The bottom of a frustrated band on an infinite decorated chain of three sites per cell

The operator cᵢ† puts a particle on site i. H is the sum of h over all shifts of the site numbers by multiples of 3. Enclose the lowest one-particle energy E₀ for
  (a) h = (c₁†c₂ + c₁†c₃ + 2c₂†c₆ + c₃†c₅ − c₃†c₆ + h.c.) − c₁†c₁ − c₂†c₂ − c₃†c₃
  (b) h = (c₁†c₂ − c₁†c₃ + c₂†c₆ − c₃†c₅ − c₃†c₆ + h.c.) + c₂†c₂ + c₃†c₃
  (c) h = (−c₁†c₂ + 2c₁†c₃ + c₂†c₆ + c₃†c₅ + 2c₃†c₆ + h.c.) + c₃†c₃
  (d) h = (c₁†c₂ − c₁†c₃ − c₂†c₆ − c₃†c₅ − c₃†c₆ + h.c.) − c₁†c₁ + 2c₂†c₂ + 2c₃†c₃

Bounds are rounded outwards (lower ones down, upper ones up). Percentages come from the rounded numbers as printed.

(a) For amplitudes that gain a phase z = exp(ik) per cell, H becomes
  [−1, 1, 1]
  [1, −1, 2z + z⁻¹]
  [1, 2z⁻¹ + z, −1 − z − z⁻¹]
Making every hopping negative can only lower E₀, as replacing ψ by |ψ| shows. The least ratio Hψ/ψ of any positive ψ is then a lower bound (Barta). With all hoppings negative and z = 1, (3, 6, 8) goes to (−17, −33, −45), so E₀ ≥ −17/3 ≥ −5.67.

With the true signs, and x = cos k in [−1, 1], the leading minors of H + 5.2 are
  4.2
  16.64
  −33.6x² − 27.28x + 61.488 ≥ 0.608, least at x = 1
The last is never negative and the others are positive, so by Sylvester's criterion E₀ ≥ −5.2. But det(H + 5.1) = −32.8x² − 25.62x + 56.621 is −1.799 at x = 1, so a level lies below −5.1.

Hence −5.2 ≤ E₀ ≤ −5.1, a gap of 2.4% of the upper bound's depth below the spectrum's mean (at −1). Numerically (uncertified) E₀ ≈ −5.1755, so the upper bound has 76% of the slack.

(b) Now H(z) is
  [0, 1, −1]
  [1, 1, z − z⁻¹]
  [−1, z⁻¹ − z, 1 − z − z⁻¹]
With all hoppings negative and z = 1, (2, 2, 3) goes to (−5, −6, −9), so E₀ ≥ −3.

With the true signs, the leading minors of H + 2 are
  2
  5
  8x² − 10x + 4 ≥ 0.875, least at x = 0.625
So E₀ ≥ −2. But det(H + 1.9) = 7.6x² − 9.02x + 2.579 is −0.097 at x = 0.6, so a level lies below −1.9.

Hence −2 ≤ E₀ ≤ −1.9, a gap of 3.9% of the upper bound's depth below the spectrum's mean (at 2/3). Numerically E₀ ≈ −1.9106, so the lower bound has 89% of the slack.

(c) Now H(z) is
  [0, −1, 2]
  [−1, 0, z + z⁻¹]
  [2, z⁻¹ + z, 1 + 2z + 2z⁻¹]
With all hoppings negative and z = 1, (1, 1, 2) goes to (−5, −5, −10), so E₀ ≥ −5.

With the true signs, the leading minors of H + 4.5 are
  4.5
  19.25
  −18x² + 69x + 87.875 ≥ 0.875, least at x = −1
So E₀ ≥ −4.5. But det(H + 4.4) = −17.6x² + 65.44x + 81.544 is −1.496 at x = −1, so a level lies below −4.4.

Hence −4.5 ≤ E₀ ≤ −4.4, a gap of 2.1% of the upper bound's depth below the spectrum's mean (at 1/3). Numerically E₀ ≈ −4.4641, so the upper bound has 64% of the slack.

(d) Now H(z) is
  [−1, 1, −1]
  [1, 2, −z − z⁻¹]
  [−1, −z⁻¹ − z, 2 − z − z⁻¹]
With all hoppings negative and z = 1, (8, 5, 7) goes to (−20, −12, −18), so E₀ ≥ −18/7 ≥ −2.58.

With the true signs, the leading minors of H + 1.8 are
  0.8
  2.04
  −3.2x² − 0.08x + 3.952 ≥ 0.672, least at x = 1
So E₀ ≥ −1.8. But det(H + 1.7) = −2.8x² + 0.82x + 2.183 is −1.437 at x = −1, so a level lies below −1.7.

Hence −1.8 ≤ E₀ ≤ −1.7, a gap of 3.7% of the upper bound's depth below the spectrum's mean (at 1). Numerically E₀ ≈ −1.7644, so the upper bound has 64% of the slack.